Four electrons on a sphere around a monopole

Four electrons move on a continuous sphere of radius R = 1 bohr, pierced evenly by three flux quanta (all Landau levels, no Zeeman term). In units of R and ħ²/mR², and with kinetic momenta π, H = Σ½πᵢ² + ΣV over six pairs, with V = 1/r along the chord r. E is the lowest level with S = 0, L = 4.

Bounds are rounded outwards (lower ones down, upper ones up). Gaps come from the printed numbers.

Shells l = 3/2, 5/2, 7/2, 9/2, … have energies 0.75, 3.25, 6.75, 11.25, … This symmetry first occurs in the configuration (3/2)⁴, and has 1, 3, 8, 4, 6, 15, 3, … multiplets at kinetic energies 3, 5.5, 8, 9, 10.5, 11.5, 13, … So r ≤ 2 gives E ≥ 3 + 6 × 0.5 = 6.

In Legendre polynomials 1/r = ΣPₖ and r = 4/3 − (4/5)P₁ − (4/21)P₂ − (4/45)P₃ − … By exchange symmetry and angular momentum J, that state and the first of some other symmetries have these numbers of pairs.
pair | J | ⟨1/r⟩ = ⟨P₀⟩ + ⟨P₁⟩ + … | ⟨r⟩ | S = 0, L = 4 | S = 1, L = 3 | S = 1, L = 2 | S = 1, L = 1
(3/2)², antisymmetric | 0 | 1 − 3/5 + 1/5 − 1/35 = 4/7 | 16/9 | 0 | 1/2 | 1 | 1/2
(3/2)², antisymmetric | 2 | 1 − 3/25 − 3/25 − 1/175 = 132/175 | 2288/1575 | 3 | 7/2 | 3 | 7/2
(3/2)², symmetric | 1 | 1 − 11/25 + 1/25 + 3/175 = 108/175 | 176/105 | 2/5 | 3/10 | 3/5 | 13/10
(3/2)², symmetric | 3 | 1 + 9/25 + 1/25 + 1/1225 = 1716/1225 | 2288/2205 | 13/5 | 17/10 | 7/5 | 7/10
For S = 0, L = 4, first order is 3 + 1 × (2.2629 + 0.2469 + 3.6421), so E ≤ 9.152. Bazley's V ≥ Π(ΠV⁻¹Π)⁻¹Π, with Π projecting on this configuration, puts 1/⟨r⟩ for ⟨1/r⟩, giving 3 + 1 × (2.0651 + 0.2386 + 2.5057) ≈ 7.809, but the untouched levels start at 5.5, so only that much is proved.

Projecting V + c on all products under a kinetic cut leaves the others above cut − 6c. For example 1/(V + 2.8) ≈ 0.273 − 0.0508P₁ − 0.0349P₂ − 0.0257P₃ − … Against Rayleigh–Ritz there, relative to the Coulomb shift 5.61:
cut | multiplets | c | lower | upper | gap | time
8 | 4 | 0 | 8.000 | 8.816 | 15% | 20 ms
11.5 | 22 | 0.4 | 8.313 | 8.694 | 6.8% | 60 ms
16 | 74 | 1.2 | 8.429 | 8.636 | 3.7% | 0.27 s
20 | 160 | 1.8 | 8.466 | 8.619 | 2.7% | 0.59 s
25.5 | 342 | 2.8 | 8.491 | 8.612 | 2.2% | 2.2 s
At the last cut c = 0 would give 8.439. Altogether 8.491 ≤ E ≤ 8.612. In the trial state's main configurations, the projected (and trial) state has weight 0.900 (0.879) in (3/2)⁴, 0.082 (0.095) in (3/2)³(5/2), 0.010 (0.014) in (3/2)²(5/2)², 0.003 (0.004) in (3/2)²(5/2)(7/2) and 0.003 (0.004) in (3/2)³(7/2), and its pairs average P₁ ≈ −0.048 (−0.055), P₂ ≈ −0.056 (−0.061) and P₃ ≈ −0.010 (−0.014).

The same method encloses those other symmetries' lowest levels.
symmetry | first in | first order | lowest level | against E
S = 1, L = 3 | (3/2)⁴ | 3 + 1 × (0.2857 + 2.6400 + 0.1851 + 2.3814) ≈ 8.492 | [8.02, 8.15] | 0.341 to 0.592 below
S = 1, L = 2 | (3/2)⁴ | 3 + 1 × (0.5714 + 2.2629 + 0.3703 + 1.9611) ≈ 8.166 | [7.798, 7.898] | 0.593 to 0.814 below
S = 1, L = 1 | (3/2)⁴ | 3 + 1 × (0.2857 + 2.6400 + 0.8023 + 0.9806) ≈ 7.709 | [7.502, 7.555] | 0.936 to 1.110 below